Sums of squares for the gap of a 6-state chain with a matrix-product ground state

On an infinite chain with the states |0⟩, |1⟩, |2⟩, |3⟩, |4⟩, |5⟩, Ω has amplitudes ⋯A(s₁)A(s₂)⋯, where
A(0) = [[0,0,2], [0,0,0], [0,0,0]]
A(1) = [[0,0,0], [1,0,0], [0,0,0]]
A(2) = [[0,0,0], [2,0,0], [0,−2,0]]
A(3) = [[2,0,0], [0,0,0], [0,0,−1]]
A(4) = [[0,3,0], [0,0,1], [0,0,0]]
A(5) = [[0,0,0], [0,0,0], [2,0,0]]
In H = Σhᵢ, each h projects 2 adjacent sites on the kernel of their density matrix in Ω. Bound the bulk gap Δ.

All bounds are rounded outwards (lower ones down, upper ones up). The percentage width comes from the printed bounds, as does the percentage after “at least”, which is rounded down.

The entries of A(s₁)A(s₂) give the 2-site states that occur in Ω:
(1,1): 4|05⟩ + 4|33⟩ + 3|41⟩ + 6|42⟩
(1,2): −4|02⟩ + 6|34⟩
(1,3): −2|03⟩ + 4|30⟩ + 3|44⟩
(2,1): 2|13⟩ + 4|23⟩ + 2|45⟩
(2,2): 3|14⟩ + 6|24⟩ − 2|42⟩
(2,3): 2|10⟩ + 4|20⟩ − |43⟩
(3,1): −2|21⟩ − 4|22⟩ − 2|35⟩ + 4|53⟩
(3,2): 2|32⟩ + 6|54⟩
(3,3): −2|24⟩ + |33⟩ + 4|50⟩
They span 9 of 36 dimensions. Products of length 2 span all 3×3 matrices and 3 sites have exactly 9 zero-energy states. So on any longer stretch those differ only by their end indices, and Ω is the infinite chain's only one. The range of h, split into the parts P that it does not mix, is the orthogonal complement, spanned by these vectors:
P₁: |00⟩; |01⟩; |04⟩; |11⟩; |12⟩; |15⟩; |25⟩; |31⟩; |40⟩; |51⟩; |52⟩; |55⟩
P₂: 3|02⟩ + 2|34⟩
P₃: 2|03⟩ + |30⟩; |03⟩ − |30⟩ + 2|44⟩
P₄: 2|05⟩ + 2|14⟩ − |24⟩ − 2|33⟩; 2|05⟩ − 2|14⟩ + |24⟩ − 2|33⟩ + |50⟩; |05⟩ − |24⟩ + 2|33⟩ + 2|41⟩ − 3|42⟩ − |50⟩; 3|05⟩ − 4|41⟩
P₅: 2|10⟩ − |20⟩; |10⟩ + 2|43⟩
P₆: |13⟩ − |45⟩; |13⟩ − |23⟩ + |45⟩
P₇: |21⟩ − |35⟩; |22⟩ + |53⟩; |21⟩ − |22⟩ + |35⟩
P₈: 3|32⟩ − |54⟩

The transfer map E(X) = ΣA(s)XA(s)ᵀ is [[4,9,4], [5,0,1], [4,4,1]] on X₁₁,X₂₂,X₃₃, [[0,3], [−4,0]] on X₁₂,X₂₃ (likewise transposed) and −2 on X₁₃ (likewise transposed). From (x + 5)(x + 2)²(x + 1)(x − 11)(x² + 12)² = 0 its top eigenvalue is λ = 11, with left eigenvector L = diag(2, 2, 1) and right R = diag(53, 27, 32). The next in modulus is −5, so the correlation length is 1.27.

One site has density matrix [[128,0,0,0,0,0], [0,53,106,0,0,0], [0,106,266,0,0,0], [0,0,0,228,0,0], [0,0,0,0,275,0], [0,0,0,0,0,106]]/1056. A single mode Σₓe^(ikx)(Oₓ − ⟨O⟩)Ω is orthogonal to Ω, so Δ is at most its energy f/S, where f and S are the Fourier sums over all x of ⟨O₀†HOₓ⟩ and of the connected Cₓ = ⟨O₀†Oₓ⟩. Cₓ and S come from unrounded values. The 9 best distinct bounds from the |s⟩⟨t|, with k the best multiple of π/2 or π/3 for each O:
O | ⟨O⟩ | C₀, C₁, C₂ | f | k | S | Δ ≤
|0⟩⟨0| | 4/33 | 116/1089, −16/1089, 16/11979 | 0.1173 − 0.01216 cos k | π | 84/605 | 0.933
|0⟩⟨3| | 0 | 19/88, −8/363, 16/3993 | 0.2578 − 0.003504 cos k | π | 641/2376 | 0.969
|0⟩⟨4| | 0 | 25/96, 0, −16/1331 | 0.276 | π/2 | 0.287 | 0.962
|2⟩⟨1| | 53/528 | 0.0401, −0.0101, 0.00486 | 0.0389 | π | 0.0782 | 0.498
|2⟩⟨2| | 133/528 | 0.188, −0.0269, 0.0115 | 0.2142 + 0.02991 cos k | π | 619/2178 | 0.649
|2⟩⟨5| | 0 | 53/528, 0, −53/5324 | 0.09429 | π/2 | 0.1225 | 0.770
|4⟩⟨0| | 0 | 4/33, 0, −16/1331 | 0.1077 | π/2 | 532/3597 | 0.729
|4⟩⟨4| | 25/96 | 0.193, −0.0430, 0.0264 | 0.172 + 0.0251 cos k | π | 133/352 | 0.389
|5⟩⟨5| | 53/528 | 0.0903, −0.0101, 0.00320 | 0.1092 − (53/7260) cos k | π | 265/2178 | 0.958
Optimizing a plane wave of one tensor B that replaces the A's on 1, 2 sites (45, 270 parameters, 0.2 s) gives Δ ≤ 0.201, 0.182 at k = π.

A short certificate, checked exactly, is M = 0.47{h₁,h₂} + 0.53{h₂,h₃} + {h₁,h₃} + ΣᵢΣ_P aᵢ(P) Pᵢ ≥ 0, where h = ΣP:
P | a₁, a₂, a₃ | 1 − Σa
P₁ | 0.1, 0.7, 0.1 | 0.1
P₂, P₈ | 0.1, 0.6, 0.2 | 0.1
P₃ | 0.2, 0.45, 0.25 | 0.1
P₄ | 0.22, 0.48, 0.2 | 0.1
P₅ | 0, 0.7, 0.2 | 0.1
P₆ | 0.1, 0.5, 0.3 | 0.1
P₇ | 0.23, 0.4, 0.27 | 0.1
The anticommutators have total weight 1 at each distance up to 2, as in H², and farther terms commute and have products ≥ 0. So the translates of M add up to at most H² − 0.1H, and Δ ≥ 0.1.

Lower bounds. Let εₘ be the least nonzero level of m consecutive terms with open ends. Terms more than 1 apart commute, so their products are ≥ 0, and ‖h‖ ≤ 1. Squaring the block and adding its translates, as Knabe did, then gives Δ ≥ (mεₘ − 1)/(m − 1), which no length below makes positive. More flexibly, a semidefinite program makes Σᵢⱼhᵢhⱼ/(m − |i − j|) − γΣhᵢ/m + Y⊗1 − 1⊗Y ≥ 0 on the block, where Y acts on the excited states of m − 1 terms, within each class of strings that they connect. Over all translates Y cancels and only distant products are missing, so H² ≥ γH and Δ ≥ γ.
m | largest matrix | εₘ ≥ | unknowns in Y | γ | seconds
2 | 28 | 0.3148 | 39 | fails (≈ −0.21) | 0.08
3 | 131 | 0.2751 | 1436 | 0.150 | 3

What mattered at m = 3. Each version of that inequality is limited by a worst block state (uncertified), whose products at distance 0, 1, … add up to about the best γ, in units of its energy. With Y = 0 it has 30, 54, 16% of its energy on successive terms, whereas Y forces equal shares.
version | % of its energy in the leading parts of h | products by distance | γ
Y = 0 | P₄: 40, P₇: 34, P₃: 17, P₁: 4, the rest: 5 | 1.000, −1.099, 0.077 | none
no products beyond distance 1 | P₄: 45, P₇: 26, P₃: 16, P₁: 5, the rest: 8 | 1.000, −1.171 | none
full | P₄: 47, P₇: 24, P₃: 17, P₂: 4, the rest: 8 | 1.000, −0.917, 0.068 | 0.150
The best trial state puts 2, 4, 16, 49, 1, 4, 23, 1% of its energy in P₁, P₂, P₃, P₄, P₅, P₆, P₇, P₈.

So 0.150 ≤ Δ ≤ 0.182, a width of 18% of the upper bound. The level ε₃ exceeds Δ by at least 51%. A ring of 5 sites has gap 0.283 (uncertified), but these bounds are for the infinite chain.